Raising a lower bound with many small moment matrices: 5 electrons in 5 orbitals of HOCH₂···H···AlH₂ with H1 1.80 Å from C and 1.60 Å from Al

The reacting complex HOCH₂···H···AlH₂, with H1 1.80 Å from C and 1.60 Å from Al, in a straight line. We keep 5 electrons in 5 atom-centred combinations of ROHF/cc-pVDZ orbitals of the doublet, and freeze the other 28. They are 1 = s(H1), 2 = sp(Al→H1), 3 = p(O), 4 = sp(C), 5 = p(Al).

Let a_p and b_p remove an up and a down electron from orbital p, and E_pq = a_p†a_q + b_p†b_q. Then H = Σ h_pq E_pq + ½ Σ (pq|rs) (E_pq E_rs − δ_qr E_ps) is defined by these rounded integrals, with h_pq = h_qp and (pq|rs) = (qp|rs) = (rs|pq). Any others are set to zero. That can drop small repulsion integrals, apart from their mean field, which we add to h. With that and the rounding, this H is only a model of the active space. Energies are in millihartree.
h11 = −1621, h22 = −1067, h33 = −1932, h44 = −1645, h55 = −885, h12 = −293, h13 = −7, h14 = −130, h15 = 1, h23 = 7, h24 = 4, h25 = −1, h34 = 77, h35 = 1
(11|11) = 811, (11|22) = 368, (11|33) = 198, (11|44) = 343, (11|55) = 253, (22|22) = 386, (22|33) = 145, (22|44) = 198, (22|55) = 306, (33|33) = 765, (33|44) = 323, (33|55) = 124, (44|44) = 635, (44|55) = 158, (55|55) = 312
(12|12) = 14, (14|14) = 7, (15|15) = 2, (25|25) = 42, (34|34) = 3
(11|12) = 12, (11|13) = −2, (11|14) = −4, (11|24) = −5, (11|34) = 5, (22|12) = 23, (22|14) = −5, (22|24) = −7, (33|12) = 5, (33|14) = −3, (33|23) = 2, (33|24) = 4, (33|34) = −2, (44|12) = 3, (44|24) = 12, (44|34) = 8, (55|12) = 4, (55|14) = −2, (55|24) = −4
(12|14) = −2

E₀ is the lowest energy of this finite-basis H for 5 electrons with total spin 1/2. ⟨H⟩ is linear in the moments γ_pq = ⟨E_pq⟩ and Γ(pq|rs) = ⟨E_pq E_rs⟩ − δ_qr γ_ps, the spin-free one- and two-electron reduced density matrices (RDMs). As H is real, we can take the state to be real, with γ_pq = γ_qp and Γ(pq|rs) = Γ(rs|pq) = Γ(qp|sr). Minimizing ⟨H⟩ over all values of the moments that meet a chosen set of necessary conditions is a semidefinite program, and gives a lower bound (the variational 2-RDM method, or bootstrap).

Our operators are the excitations E_pq, the triplet excitations M_pq = √6 b_p†a_q, the singlet pairs S_pq = b_q a_p + b_p a_q, the triplet pairs T_pq = √6 a_q a_p, the hole pairs S† and T†, and c_p = √2 a_p and c†. The square roots only clear fractions. Averaging a state over all directions of its spin leaves γ and Γ unchanged, so we always do so, for trial states too. Then γ and Γ determine the averages of our operators' products. Normal ordering gives
⟨M_pq†M_rs⟩ = 3δ_pr γ_qs − Γ(qp|rs) − 2Γ(qs|rp)
⟨S_pq†S_rs⟩ = Γ(pr|qs) + Γ(ps|qr)
⟨T_pq†T_rs⟩ = Γ(pr|qs) − Γ(ps|qr)
For holes, add 2δ_pq w_rs + 2δ_rs w_pq − δ_ps w_rq − δ_rq w_ps to each Γ(pq|rs), where w = δ − γ.

The N-representability conditions that we impose are:
- Sum rules, two for the number of electrons and one for the total spin: Σ γ_pp = 5, Σ_r Γ(pq|rr) = 4γ_pq and Σ Γ(pq|qp) = −4.
- Box bounds: 0 ≤ γ_pp ≤ 2, 0 ≤ Γ(pp|qq) ≤ 4, and any other γ is within ±1 and Γ within ±2.
- ⟨A†A⟩ ≥ 0 for each single operator A above.
- The square O†O has ⟨O†O⟩ ≥ 0 for every real combination O of the operators in a chosen basis, so that their moment matrix ⟨A†B⟩ is positive semidefinite. It has a block for each type of operator, and the constant 1 counts as type E. Complete blocks give the P (S, T), Q (S†, T†) and G (E, M) conditions.

This H is small enough to diagonalize, so we do that first. To make a trial state, we take the main kets of the exact lowest state, and optimize and round their amplitudes. This trial state, which we don't normalize, gives an upper bound. In its kets, pq creates the singlet pair a_p†b_q† + a_q†b_p†, pp creates a_p†b_p†, and a lone p creates a_p†.
ψ = 100|11 33 4⟩ + 94|12 33 4⟩ + 70|22 33 4⟩ − 33|33 44 1⟩ − 32|33 44 2⟩ − 29|11 33 2⟩ + 22|12 44 3⟩ + 21|11 44 3⟩ + 21|22 33 1⟩ − 19|14 33 2⟩ + 18|22 44 3⟩ + 8|11 34 2⟩ − 4|13 44 2⟩ − 4|22 34 1⟩ − 3|33 55 4⟩ + 2|11 23 4⟩ + 2|14 22 3⟩
Its energy is U ≈ −5674.919, and its correlation energy, counted from the determinant of its most occupied natural orbitals, is 13.1. The orbitals hold 1.12, 0.86, 1.95, 1.07 and 0.00 electrons. By the gap we mean U minus the lower bound, and by a gain or loss a rise or fall of the lower bound. We also solve with complete blocks beforehand, and use that bound and E₀ to judge our progress and decide when to stop.

We start with these operators in the basis:
Complete blocks: E, S
The bound is then −5700.12.

Small matrices are cheaper than large ones, so instead of enlarging that basis we now choose small sets of operators of one type, and require each set's own moment matrix to be positive semidefinite. Sets may overlap. A step can start a new set, extend one, or merge two, and its cost is the number of new entries below the diagonal. At each step we look for moves that would rule out the current minimizer, and shortlist them by cheap estimates that use ψ. We try each candidate by solving again, and keep the one that gains most for its cost. Those that we show or work through are picked afterwards: the best of each sort of move, and a random sample of the others. Choices are made before rounding, and ties or very near ties are broken arbitrarily. Gains, losses and computed bounds follow from the rounded gaps, so a very small gain or loss shows as zero. Moments, matrix entries, weights and other diagnostics are each rounded from unrounded values, so they can disagree in the last digits, or show as zero when small. Numbers are computed in floating point unless they are called proved. Proved bounds are rounded outwards, and the windows between them come from the printed numbers, as do percentages. By the minimizer we mean the optimal moments, taken near their analytic centre if they aren't unique.

Steps 1 to 8, showing only what we keep:
step | gap | choice | cost | gain
1 | 25.20 | start {T12, T14} | 1 | 13.05
2 | 12.15 | start {T15, T25} | 1 | 1.92
3 | 10.23 | start {S14†, S44†} | 1 | 1.95
4 | 8.28 | start {M11, M12, M14} | 3 | 2.39
5 | 5.89 | start {S13†, S44†} | 1 | 0.30
6 | 5.59 | add M13 to {M11, M12, M14} | 3 | 0.95
7 | 4.64 | add M44 to {M11, M12, M13, M14} | 4 | 0.66
8 | 3.98 | add S11† to {S14†, S44†} | 2 | 0.34

The dual solution is a certificate: it writes ⟨H⟩ as the bound plus nonnegative terms, such as weighted squares. A term's slack is its value in ψ, so the slacks add up to the gap and show where the bound, or ψ, falls short. In a tight certificate, an operator's square can therefore have a large weight only if the operator nearly annihilates ψ. A certificate's split into squares isn't unique, so squares that we quote in different places can come from different splits.

Step 9. The gap is 3.64. We try 20 candidates, and show 8.
Slack in each block or other part of the certificate, leaving out any that rounds to zero: single operators 0.01, E 1.73, M 0.92, S 0.89, S† 0.09.
Terms with most slack, taking at most one from each block: the square of M12 − 0.72 M11 + 0.27 M14 − 0.06 M44 + … with weight 65 has 0.9; the square of E44 + 0.88 E33 − 0.66 E22 − 2.2 + … with weight 52 has 0.8.
The minimizer has Γ(34|34) = −0.010 (0.000 in ψ; coefficient 3 in ⟨H⟩, counting every term with this moment) and γ14 = 0.324 (0.313 in ψ; coefficient −260 in ⟨H⟩). For A = S33†, B = S44† and C = S14†,
⟨A†A⟩ = 4 − 4γ33 + 2Γ(33|33) = 0
⟨A†B⟩ = 2Γ(34|34) = −0.021, ⟨B†B⟩ = 4 − 4γ44 + 2Γ(44|44) = 0.115
⟨A†C⟩ = 2Γ(13|43) = −0.004, ⟨B†C⟩ = −2γ14 + 2Γ(14|44) = −0.251, ⟨C†C⟩ = 2 − γ11 − γ44 + Γ(11|44) + Γ(14|41) = 0.57
So O = A + 0.8B + 0.4C has ⟨O†O⟩ = −0.033, against 0.0036 in ψ.
candidate | a violated O | ⟨O†O⟩ | in ψ | cost | gain
add M21 to {M11, M12, M13, M14, M44} | M11 − M12 + 0.3 M21 − 0.24 M14 + 0.1 M44 | −0.013 | 0.026 | 5 | 0.53
add M42 to {M11, M12, M13, M14, M44} | M12 − 0.7 M11 + 0.3 M14 + 0.09 M42 + 0.05 M13 − 0.05 M44 | −0.0076 | 0.016 | 5 | 0.37
add S33† to {S13†, S44†} | S33† + 0.7 S13† + 0.5 S44† | −0.020 | 0.0032 | 2 | 0.06
add S33† to {S11†, S14†, S44†} | S33† + 0.8 S44† + 0.4 S14† | −0.033 | 0.0036 | 3 | 0.07
start {M21, M22, M24} | M21 − 0.9 M22 − 0.3 M24 | −0.023 | 0.027 | 3 | 0.09
start {S13†, S24†} | S13† + 0.3 S24† | −0.0073 | 0.0018 | 1 | 0.08
start {S14†, S23†} | S23† + 0.2 S14† | −0.0031 | 0.0011 | 1 | 0.07
start {S24†, S33†, S44†} | S33† + 0.8 S44† − 0.4 S24† | −0.033 | 0.0049 | 3 | 0.05
We add M21 to {M11, M12, M13, M14, M44}.

Step 10. The gap is 3.11. We try 18 candidates, and show 7.
The minimizer has Γ(34|43) = −1.006 (−1.013 in ψ; coefficient 3 in ⟨H⟩) and Γ(14|43) = −0.125 (−0.099 in ψ; coefficient 0 in ⟨H⟩). For A = T34† and B = T14†,
⟨A†A⟩ = 6 − 3γ33 − 3γ44 + Γ(33|44) − Γ(34|43) = 0
⟨A†B⟩ = −3γ13 + Γ(13|44) − Γ(14|43) = 0.049, ⟨B†B⟩ = 6 − 3γ11 − 3γ44 + Γ(11|44) − Γ(14|41) = 0.97
So O = A − 0.05B has ⟨O†O⟩ = −0.0025, against 0.00076 in ψ.
candidate | a violated O | ⟨O†O⟩ | in ψ | cost | gain
add S24† to {S13†, S44†} | S13† + 0.3 S24† | −0.0061 | 0.0018 | 2 | 0.10
add S33† to {S11†, S14†, S44†} | S33† + 0.8 S44† + 0.4 S14† | −0.027 | 0.0036 | 3 | 0.06
start {S14†, S23†} | S23† + 0.16 S14† | −0.0024 | 0.0011 | 1 | 0.04
start {T12†, T14†, T34†} | T34† − 0.7 T12† − 0.34 T14† | −0.010 | 0.0069 | 3 | 0.12
start {T14†, T34†} | T34† − 0.05 T14† | −0.0025 | 0.00076 | 1 | 0.08
start {T23†, T34†} | T34† + 0.1 T23† | −0.0013 | 0.00007 | 1 | 0.04
start {T24†, T34†} | T34† + 0.03 T24† | −0.0011 | 0.00026 | 1 | 0.04
We start {T14†, T34†}.

Step 11. The gap is 3.03. We try 19 candidates, and show 7.
The minimizer has γ34 = −0.218 (−0.214 in ψ; coefficient 154 in ⟨H⟩) and Γ(34|44) = −0.1967 (−0.1992 in ψ; coefficient 16 in ⟨H⟩). For A = S34† and B = S44†,
⟨A†A⟩ = 2 − γ33 − γ44 + Γ(33|44) + Γ(34|43) = 0.0128
⟨A†B⟩ = −2γ34 + 2Γ(34|44) = 0.0418, ⟨B†B⟩ = 4 − 4γ44 + 2Γ(44|44) = 0.119
So O = A − 0.3B has ⟨O†O⟩ = −0.0016, against 0.00043 in ψ.
candidate | a violated O | ⟨O†O⟩ | in ψ | cost | gain
add S24† to {S13†, S44†} | S13† + 0.3 S24† | −0.0057 | 0.0018 | 2 | 0.09
add S34† to {S13†, S44†} | S34† − 0.3 S44† | −0.0016 | 0.00043 | 2 | 0.04
add S12† to {S11†, S14†, S44†} | S44† + 0.9 S11† + 0.7 S14† + 0.5 S12† | −0.015 | 0.0055 | 3 | 0.03
add S23† to {S11†, S14†, S44†} | S23† + 0.16 S14† | −0.0021 | 0.0011 | 3 | 0.04
start {S13†, S24†} | S13† + 0.3 S24† | −0.0057 | 0.0018 | 1 | 0.05
start {S34†, S44†} | S34† − 0.3 S44† | −0.0016 | 0.00043 | 1 | 0.03
start {T12†, T13†, T14†} | T12† − 0.7 T13† + 0.6 T14† | −0.014 | 0.015 | 3 | 0.03
We start {S13†, S24†}.

Step 12. The gap is 2.983. We try 19 candidates, and show 5.
candidate | a violated O | ⟨O†O⟩ | in ψ | cost | gain
merge {S13†, S44†} and {S13†, S24†} | S13† + 0.3 S44† + 0.16 S24† | −0.0013 | 0.0015 | 1 | 0.040
add S24† to {S13†, S44†} | S13† + 0.3 S44† + 0.16 S24† | −0.0013 | 0.0015 | 2 | 0.040
add S34† to {S13†, S44†} | S34† − 0.7 S44† − 0.6 S13† | −0.0062 | 0.0035 | 2 | 0.069
add T13† to {T14†, T34†} | T34† + 0.5 T13† − 0.16 T14† | −0.0014 | 0.00035 | 2 | 0.026
start {S34†, S44†} | S34† − 0.3 S44† | −0.0018 | 0.00043 | 1 | 0.043
We start {S34†, S44†}.

Step 13. The gap is 2.940. We try 20 candidates, and show 9.
candidate | a violated O | ⟨O†O⟩ | in ψ | cost | gain
merge {S13†, S44†} and {S13†, S24†} | S13† + 0.3 S44† + 0.16 S24† | −0.0012 | 0.0015 | 1 | 0.041
merge {S13†, S24†} and {S34†, S44†} | S34† − 0.9 S13† − 0.8 S44† | −0.0044 | 0.0021 | 4 | 0.069
add S24† to {S13†, S44†} | S13† + 0.3 S44† + 0.16 S24† | −0.0012 | 0.0015 | 2 | 0.041
add S24† to {S11†, S14†, S44†} | S14† + S44† + 0.7 S24† | −0.0030 | 0.015 | 3 | 0.045
add S23† to {S13†, S24†} | S23† − 0.9 S13† − 0.5 S24† | −0.0064 | 0.0028 | 2 | 0.050
add S44† to {S13†, S24†} | S13† + 0.3 S44† + 0.16 S24† | −0.0012 | 0.0015 | 2 | 0.041
add S13† to {S34†, S44†} | S34† − 0.9 S13† − 0.8 S44† | −0.0044 | 0.0021 | 2 | 0.026
add T13† to {T14†, T34†} | T34† + 0.6 T13† − 0.2 T14† | −0.0023 | 0.0011 | 2 | 0.038
start {M15, M52} | M15 − 0.04 M52 | −0.0016 | 0.0019 | 1 | 0.018
We merge {S13†, S44†} and {S13†, S24†}.

Step 14. The gap is 2.899. We try 18 candidates, and show 7.
The minimizer has Γ(14|33) = 0.637 (0.615 in ψ; coefficient −6 in ⟨H⟩). For A = S34†, B = S13† and C = S44†,
⟨A†A⟩ = 2 − γ33 − γ44 + Γ(33|44) + Γ(34|43) = 0.0123
⟨A†B⟩ = −γ14 + Γ(13|34) + Γ(14|33) = −0.0178, ⟨B†B⟩ = 2 − γ11 − γ33 + Γ(11|33) + Γ(13|31) = 0.0334
⟨A†C⟩ = −2γ34 + 2Γ(34|44) = 0.0383, ⟨B†C⟩ = 2Γ(14|34) = −0.0618, ⟨C†C⟩ = 4 − 4γ44 + 2Γ(44|44) = 0.1191
So O = A − 0.7B − 0.7C has ⟨O†O⟩ = −0.0022, against 0.0019 in ψ.
candidate | a violated O | ⟨O†O⟩ | in ψ | cost | gain
merge {S11†, S14†, S44†} and {S13†, S24†, S44†} | S44† + 0.9 S13† + 0.9 S14† + 0.8 S24† | −0.0085 | 0.014 | 4 | 0.083
add S22† to {S11†, S14†, S44†} | S44† + 0.8 S14† + 0.7 S11† − 0.4 S22† | −0.0060 | 0.0046 | 3 | 0.040
add S13† to {S34†, S44†} | S34† − 0.7 S13† − 0.7 S44† | −0.0022 | 0.0019 | 2 | 0.021
add S14† to {S13†, S24†, S44†} | S44† + 0.9 S13† + 0.9 S14† + 0.8 S24† | −0.0085 | 0.014 | 3 | 0.068
add S23† to {S13†, S24†, S44†} | S23† − 0.8 S13† − 0.4 S24† | −0.0045 | 0.0020 | 3 | 0.060
start {M15, M52} | M15 − 0.04 M52 | −0.0016 | 0.0019 | 1 | 0.019
start {S11†, S12†, S24†} | S11† + 0.6 S12† − 0.4 S24† | −0.0024 | 0.0049 | 3 | 0.013
We add S14† to {S13†, S24†, S44†}.

Step 15. The gap is 2.831. We try 18 candidates, and show 6.
The minimizer has Γ(24|42) = −0.597 (−0.570 in ψ; coefficient 0 in ⟨H⟩). For A = S13†, B = S24† and C = S11†,
⟨A†A⟩ = 2 − γ11 − γ33 + Γ(11|33) + Γ(13|31) = 0.03179
⟨A†B⟩ = Γ(12|34) + Γ(14|32) = −0.10641, ⟨B†B⟩ = 2 − γ22 − γ44 + Γ(22|44) + Γ(24|42) = 0.3656
⟨A†C⟩ = −2γ13 + 2Γ(11|13) = −0.0542, ⟨B†C⟩ = 2Γ(12|14) = 0.2538, ⟨C†C⟩ = 4 − 4γ11 + 2Γ(11|11) = 0.569
So O = A + 0.33B − 0.05C has ⟨O†O⟩ = −0.00016, against 0.0012 in ψ.
candidate | a violated O | ⟨O†O⟩ | in ψ | cost | gain
merge {S11†, S14†, S44†} and {S13†, S14†, S24†, S44†} | S44† − 0.7 S13† + 0.7 S14† + 0.1 S11† + 0.06 S24† | −0.0016 | 0.0027 | 2 | 0.015
add M22 to {M11, M12, M13, M14, M21, M44} | M12 − 0.8 M11 − 0.8 M21 + 0.64 M22 − 0.2 M44 | −0.0090 | 0.020 | 6 | 0.126
add S12† to {S11†, S14†, S44†} | S11† + 0.9 S44† + 0.7 S14† + 0.6 S12† | −0.011 | 0.0031 | 3 | 0.012
add T23† to {T14†, T34†} | T34† − 0.2 T23† − 0.1 T14† | −0.00051 | 0.00076 | 2 | 0.013
add T24† to {T14†, T34†} | T34† − 0.22 T14† − 0.14 T24† | −0.0018 | 0.0020 | 2 | 0.042
start {M15, M52} | M15 − 0.04 M52 | −0.0019 | 0.0019 | 1 | 0.024
We start {M15, M52}.

Step 16. The gap is 2.807. We try 20 candidates, and show 7.
candidate | a violated O | ⟨O†O⟩ | in ψ | cost | gain
merge {S34†, S44†} and {S13†, S14†, S24†, S44†} | S34† − 0.8 S13† − 0.7 S44† − 0.3 S24† − 0.2 S14† | −0.0017 | 0.0055 | 3 | 0.016
add M43 to {M11, M12, M13, M14, M21, M44} | (no short one found with round coefficients and a sizeable violation) | – | – | 6 | 0.029
add S23† to {S11†, S14†, S44†} | S44† − 0.9 S23† + 0.35 S14† + 0.1 S11† | −0.0029 | 0.00032 | 3 | 0.010
add T13† to {T14†, T34†} | T34† + 0.6 T13† − 0.2 T14† | −0.0018 | 0.0011 | 2 | 0.028
add T24† to {T14†, T34†} | T34† − 0.24 T14† − 0.16 T24† | −0.0021 | 0.0023 | 2 | 0.043
start {M31, M32, M41} | M31 + 0.4 M32 − 0.3 M41 | −0.0024 | 0.0028 | 3 | 0.007
start {S33†, S34†} | S33† − 0.2 S34† | −0.00046 | 0.00028 | 1 | 0.010
We add T24† to {T14†, T34†}.

Step 17. The gap is 2.764. We try 21 candidates, and show 7.
candidate | a violated O | ⟨O†O⟩ | in ψ | cost | gain
merge {S11†, S14†, S44†} and {S13†, S14†, S24†, S44†} | S44† + 0.74 S14† − 0.3 S13† + 0.2 S24† + 0.1 S11† | −0.0012 | 0.0038 | 2 | 0.020
add M22 to {M11, M12, M13, M14, M21, M44} | M12 − 0.8 M11 − 0.8 M21 + 0.64 M22 − 0.2 M44 | −0.0088 | 0.020 | 6 | 0.109
add M23 to {M11, M12, M13, M14, M21, M44} | (no short one found with round coefficients and a sizeable violation) | – | – | 6 | 0.026
add M24 to {M11, M12, M13, M14, M21, M44} | M12 − 0.83 M11 + 0.49 M14 + 0.18 M24 − 0.13 M21 + 0.06 M13 | −0.00031 | 0.014 | 6 | 0.025
add S24† to {S11†, S14†, S44†} | S44† + 0.72 S14† + 0.3 S24† + 0.08 S11† | −0.0012 | 0.0055 | 3 | 0.020
start {S11†, S12†, S24†} | S11† + 0.6 S12† − 0.4 S24† | −0.0018 | 0.0049 | 3 | 0.007
start {S33†, S34†} | S33† − 0.2 S34† | −0.00040 | 0.00028 | 1 | 0.008
We add M22 to {M11, M12, M13, M14, M21, M44}.

Step 18. The gap is 2.655. We try 18 candidates, and show 7.
Slack by part: E 0.91, M 0.80, S 0.73, S† 0.19, T† 0.03.
Terms with most slack: the square of M12 − 0.81 M11 − 0.3 M21 + 0.19 M14 + … with weight 69 has 0.8; the square of E33 + 0.89 E44 − 0.76 E22 − 2.16 + … with weight 57 has 0.44; the square of S44 − 0.89 S14 + 0.74 S24 + 0.42 S34 + … with weight 22 has 0.42.
The minimizer has γ55 = 0.0028 (0.0004 in ψ) and Γ(35|53) = −0.0027 (−0.0004 in ψ; coefficient 0 in ⟨H⟩). For A = S35† and B = S45†,
⟨A†A⟩ = 2 − γ33 − γ55 + Γ(33|55) + Γ(35|53) = 0.04984
⟨A†B⟩ = −γ34 + Γ(34|55) + Γ(35|54) = 0.2165, ⟨B†B⟩ = 2 − γ44 − γ55 + Γ(44|55) + Γ(45|54) = 0.931
So O = A − 0.23B has ⟨O†O⟩ = −0.00050, against 0.00068 in ψ.
candidate | a violated O | ⟨O†O⟩ | in ψ | cost | gain
merge {S11†, S14†, S44†} and {S13†, S14†, S24†, S44†} | S44† + 0.75 S14† − 0.6 S13† + 0.1 S11† + 0.1 S24† | −0.0013 | 0.0028 | 2 | 0.013
merge {S34†, S44†} and {S13†, S14†, S24†, S44†} | S34† − 0.8 S13† − 0.8 S44† − 0.3 S14† − 0.3 S24† | −0.0028 | 0.0028 | 3 | 0.026
add M23 to {M11, M12, M13, M14, M21, M22, M44} | M21 − 0.91 M22 + 0.37 M14 + 0.17 M44 − 0.07 M23 | −0.0020 | 0.022 | 7 | 0.057
add M24 to {M11, M12, M13, M14, M21, M22, M44} | M21 − 0.9 M22 − 0.3 M24 + 0.05 M13 + 0.05 M44 | −0.0046 | 0.018 | 7 | 0.096
add S12† to {S13†, S14†, S24†, S44†} | S44† + 0.7 S14† + 0.3 S24† − 0.05 S12† | −0.0013 | 0.0053 | 4 | 0.009
add S23† to {S13†, S14†, S24†, S44†} | S23† − 0.8 S13† − 0.4 S24† | −0.0034 | 0.0020 | 4 | 0.052
start {S35†, S45†} | S35† − 0.23 S45† | −0.00050 | 0.00068 | 1 | 0.003
We add M24 to {M11, M12, M13, M14, M21, M22, M44}.

Step 19. The gap is 2.559. We try 19 candidates, and show 9.
candidate | a violated O | ⟨O†O⟩ | in ψ | cost | gain
merge {S11†, S14†, S44†} and {S13†, S14†, S24†, S44†} | S44† + 0.84 S14† − 0.4 S13† + 0.3 S24† + 0.1 S11† | −0.0022 | 0.0054 | 2 | 0.025
add M23 to {M11, M12, M13, M14, M21, M22, M24, M44} | M21 − 0.9 M22 − 0.3 M24 − 0.1 M23 − 0.07 M13 + 0.05 M44 | −0.0052 | 0.016 | 8 | 0.175
add M42 to {M11, M12, M13, M14, M21, M22, M24, M44} | M12 + 0.63 M22 + 0.3 M42 + 0.2 M14 + 0.12 M24 | −0.0046 | 0.012 | 8 | 0.109
add S24† to {S11†, S14†, S44†} | S44† + 0.8 S14† + 0.35 S24† + 0.1 S11† | −0.0017 | 0.0059 | 3 | 0.025
add S22† to {S13†, S14†, S24†, S44†} | S13† − 0.7 S44† − 0.6 S14† − 0.08 S22† | −0.0021 | 0.0026 | 4 | 0.015
add S23† to {S13†, S14†, S24†, S44†} | S23† − 0.9 S13† − 0.3 S24† − 0.3 S44† | −0.0041 | 0.00046 | 4 | 0.048
start {M31, M32, M41} | M31 + 0.4 M32 − 0.3 M41 | −0.0029 | 0.0028 | 3 | 0.012
start {S12†, S13†, S22†} | S13† − 0.8 S22† − 0.75 S12† | −0.014 | 0.0054 | 3 | 0.019
start {T25, T45} | T25 − 0.3 T45 | −0.00050 | 0.000057 | 1 | 0.001
We add M23 to {M11, M12, M13, M14, M21, M22, M24, M44}.

Step 20. The gap is 2.384. We try 19 candidates, and show 5.
The minimizer has Γ(11|22) = 0.626 (0.614 in ψ) and Γ(14|22) = 0.284 (0.273 in ψ; coefficient −10 in ⟨H⟩). For A = M12, B = M22 and C = M42,
⟨A†A⟩ = 3γ22 − 2Γ(11|22) − Γ(12|21) = 0.8467
⟨A†B⟩ = −3Γ(12|22) = −1.1213, ⟨B†B⟩ = 3γ22 − 3Γ(22|22) = 1.8006
⟨A†C⟩ = −Γ(12|24) − 2Γ(14|22) = −0.4353, ⟨B†C⟩ = −3Γ(22|24) = −0.0336, ⟨C†C⟩ = 3γ22 − 2Γ(22|44) − Γ(24|42) = 1.391
So O = A + 0.63B + 0.33C has ⟨O†O⟩ = −0.0013, against 0.013 in ψ.
candidate | a violated O | ⟨O†O⟩ | in ψ | cost | gain
merge {S11†, S14†, S44†} and {S13†, S14†, S24†, S44†} | S44† + 0.8 S14† + 0.3 S24† − 0.2 S13† + 0.1 S11† | −0.0025 | 0.0052 | 2 | 0.036
add M42 to {M11, M12, M13, M14, M21, M22, M23, M24, M44} | M12 + 0.6 M22 + 0.32 M42 + 0.18 M14 + 0.12 M24 | −0.010 | 0.014 | 9 | 0.202
add S22† to {S11†, S14†, S44†} | S11† + S44† + 0.94 S14† − 0.53 S22† | −0.0078 | 0.010 | 3 | 0.025
add S11† to {S13†, S14†, S24†, S44†} | S44† + 0.8 S14† + 0.34 S24† + 0.1 S11† | −0.0023 | 0.0057 | 4 | 0.036
start {S33†, S34†} | S33† − 0.2 S34† | −0.00067 | 0.00028 | 1 | 0.015
We add M42 to {M11, M12, M13, M14, M21, M22, M23, M24, M44}.

Step 21. The gap is 2.182. We try 19 candidates, and show 6.
candidate | a violated O | ⟨O†O⟩ | in ψ | cost | gain
merge {S11†, S14†, S44†} and {S13†, S14†, S24†, S44†} | S44† + 0.7 S14† + 0.3 S24† + 0.2 S13† + 0.1 S11† | −0.0019 | 0.0052 | 2 | 0.025
add M41 to {M11, M12, M13, M14, M21, M22, M23, M24, M42, M44} | M21 − 0.9 M22 − 0.3 M24 + 0.26 M41 − 0.24 M42 − 0.05 M23 | −0.0087 | 0.019 | 10 | 0.254
add S24† to {S11†, S14†, S44†} | S44† + 0.76 S14† + 0.3 S24† + 0.1 S11† | −0.0016 | 0.0051 | 3 | 0.022
add T45 to {T15, T25} | T25 − 0.7 T45 | −0.0039 | 0.00031 | 2 | 0.023
start {S33†, S34†} | S33† − 0.2 S34† | −0.00069 | 0.00028 | 1 | 0.017
start {T25, T45} | T25 − 0.7 T45 | −0.0039 | 0.00031 | 1 | 0.022
We add M41 to {M11, M12, M13, M14, M21, M22, M23, M24, M42, M44}.

Step 22. The gap is 1.928. We try 19 candidates, and show 6.
Slack by part: E 0.68, M 0.41, S 0.64, S† 0.17, T† 0.03.
Terms with most slack: the square of S24 − 0.92 S11 + 0.89 S44 − 0.74 S14 + … with weight 17 has 0.35; the square of E44 + 0.91 E33 − 0.87 E22 − 1.78 + … with weight 61 has 0.33; the square of M12 + 0.73 M22 − 0.64 M21 − 0.54 M11 + … with weight 61 has 0.26.
The minimizer has Γ(11|11) = 0.527 (0.537 in ψ) and Γ(11|12) = 0.524 (0.528 in ψ; coefficient 24 in ⟨H⟩). For A = S11†, B = S12† and C = S24†,
⟨A†A⟩ = 4 − 4γ11 + 2Γ(11|11) = 0.5728
⟨A†B⟩ = −2γ12 + 2Γ(11|12) = −0.7713, ⟨B†B⟩ = 2 − γ11 − γ22 + Γ(11|22) + Γ(12|21) = 1.125
⟨A†C⟩ = 2Γ(12|14) = 0.2572, ⟨B†C⟩ = −γ14 + Γ(12|24) + Γ(14|22) = −0.181, ⟨C†C⟩ = 2 − γ22 − γ44 + Γ(22|44) + Γ(24|42) = 0.379
So O = A + 0.6B − 0.4C has ⟨O†O⟩ = −0.0060, against 0.0049 in ψ.
candidate | a violated O | ⟨O†O⟩ | in ψ | cost | gain
merge {S11†, S14†, S44†} and {S13†, S14†, S24†, S44†} | S44† + 0.7 S14† + 0.3 S13† + 0.3 S24† + 0.1 S11† | −0.0018 | 0.0050 | 2 | 0.028
add M25 to {M15, M52} | M15 + 0.5 M25 − 0.06 M52 | −0.0027 | 0.0038 | 2 | 0.035
add S22† to {S13†, S14†, S24†, S44†} | S44† + 0.78 S14† + 0.4 S24† + 0.06 S22† | −0.0014 | 0.0062 | 4 | 0.018
add T13† to {T14†, T24†, T34†} | T34† + 0.8 T13† − 0.25 T14† | −0.0031 | 0.0013 | 3 | 0.036
start {S11†, S12†, S24†} | S11† + 0.6 S12† − 0.4 S24† | −0.0060 | 0.0049 | 3 | 0.056
start {T25, T45} | T25 − 0.8 T45 | −0.0049 | 0.00041 | 1 | 0.022
We start {T25, T45}.

Steps 23 to 26, showing only what we keep:
step | gap | choice | cost | gain
23 | 1.906 | add M25 to {M15, M52} | 2 | 0.030
24 | 1.876 | start {S11†, S12†, S24†} | 3 | 0.045
25 | 1.831 | add S55† to {S11†, S12†, S24†} | 3 | 0.047
26 | 1.784 | add S33† to {S34†, S44†} | 2 | 0.036

We stop here, because the gap meets our target of 1.759. We did try 21 more candidates, which would have gained up to 0.070, but we leave them out. We end with 10 sets and 82 entries, for which the bound is −5676.667 and the gap is 1.748:
set | loss if removed
M11, M12, M13, M14, M21, M22, M23, M24, M41, M42, M44 | 5.35
M15, M25, M52 | 0.038
S11†, S14†, S44† | 0.213
S13†, S14†, S24†, S44† | 0.149
S11†, S12†, S24†, S55† | 0.100
S33†, S34†, S44† | 0.036
T12, T14 | 0.000
T15, T25 | 0.000
T25, T45 | 0.002
T14†, T24†, T34† | 0.122
Merging all the sets of each type would take 140 entries and leave a gap of 1.611.

Completing every block, which gives all of P, Q and G, would leave a gap of 1.338. Adding the T1 and T2 conditions as well, ⟨O†O + OO†⟩ ≥ 0 for every cubic O, would leave 0.214.

The sum-of-squares certificate for the conditions that we chose, rounded to rational numbers and verified in exact arithmetic, proves E₀ ≥ −5676.668. These are some of its main squares:
weight | operator | slack
80 | E44 − 0.66 E22 + 0.58 E33 − 1.47 + … | 0.27
68 | E11 − 0.73 E33 + 0.5 E22 − 0.18 E12 + … | 0.10
62 | M12 + 0.73 M22 − 0.58 M21 − 0.49 M11 + … | 0.26
61 | S11 − 0.73 S22 − 0.45 S24 − 0.37 S12 + … | 0.13
38 | S44 − 0.46 S14 + 0.46 S34 − 0.14 S13 + … | 0.10
18 | M21 − 0.54 M22 + 0.41 M11 + 0.3 M41 + … | 0.14
To see why E22 and E33 go together, note that E22|12 33 4⟩ = 0.5 E33|12 33 4⟩. So this ket of ψ is annihilated by E22 − 0.5 E33. Its square averages to 0.42 in ψ, against 1.1 for E22 alone.
The sum E11 + E22 counts the electrons in s(H1) and sp(Al→H1) together, and that number fluctuates much less than its parts: its variance is 0.084 in ψ, against 0.40 for E11 alone.
The operator M12 − 0.9 M11 takes an electron from the antibonding combination of sp(Al→H1) and s(H1), φ2 − 0.9φ1 (where φ_p is orbital p), which holds only 0.07 electrons. So its square averages to only 0.20 in ψ, against 0.87 for M12 alone.

With the trial state, we have proved −5676.668 ≤ E₀ ≤ −5674.919, a window of 1.749, or 13% of ψ's correlation energy. Our earlier diagonalization gave E₀ ≈ −5675.105, so the lower bound is off by 1.563 and the upper by 0.186.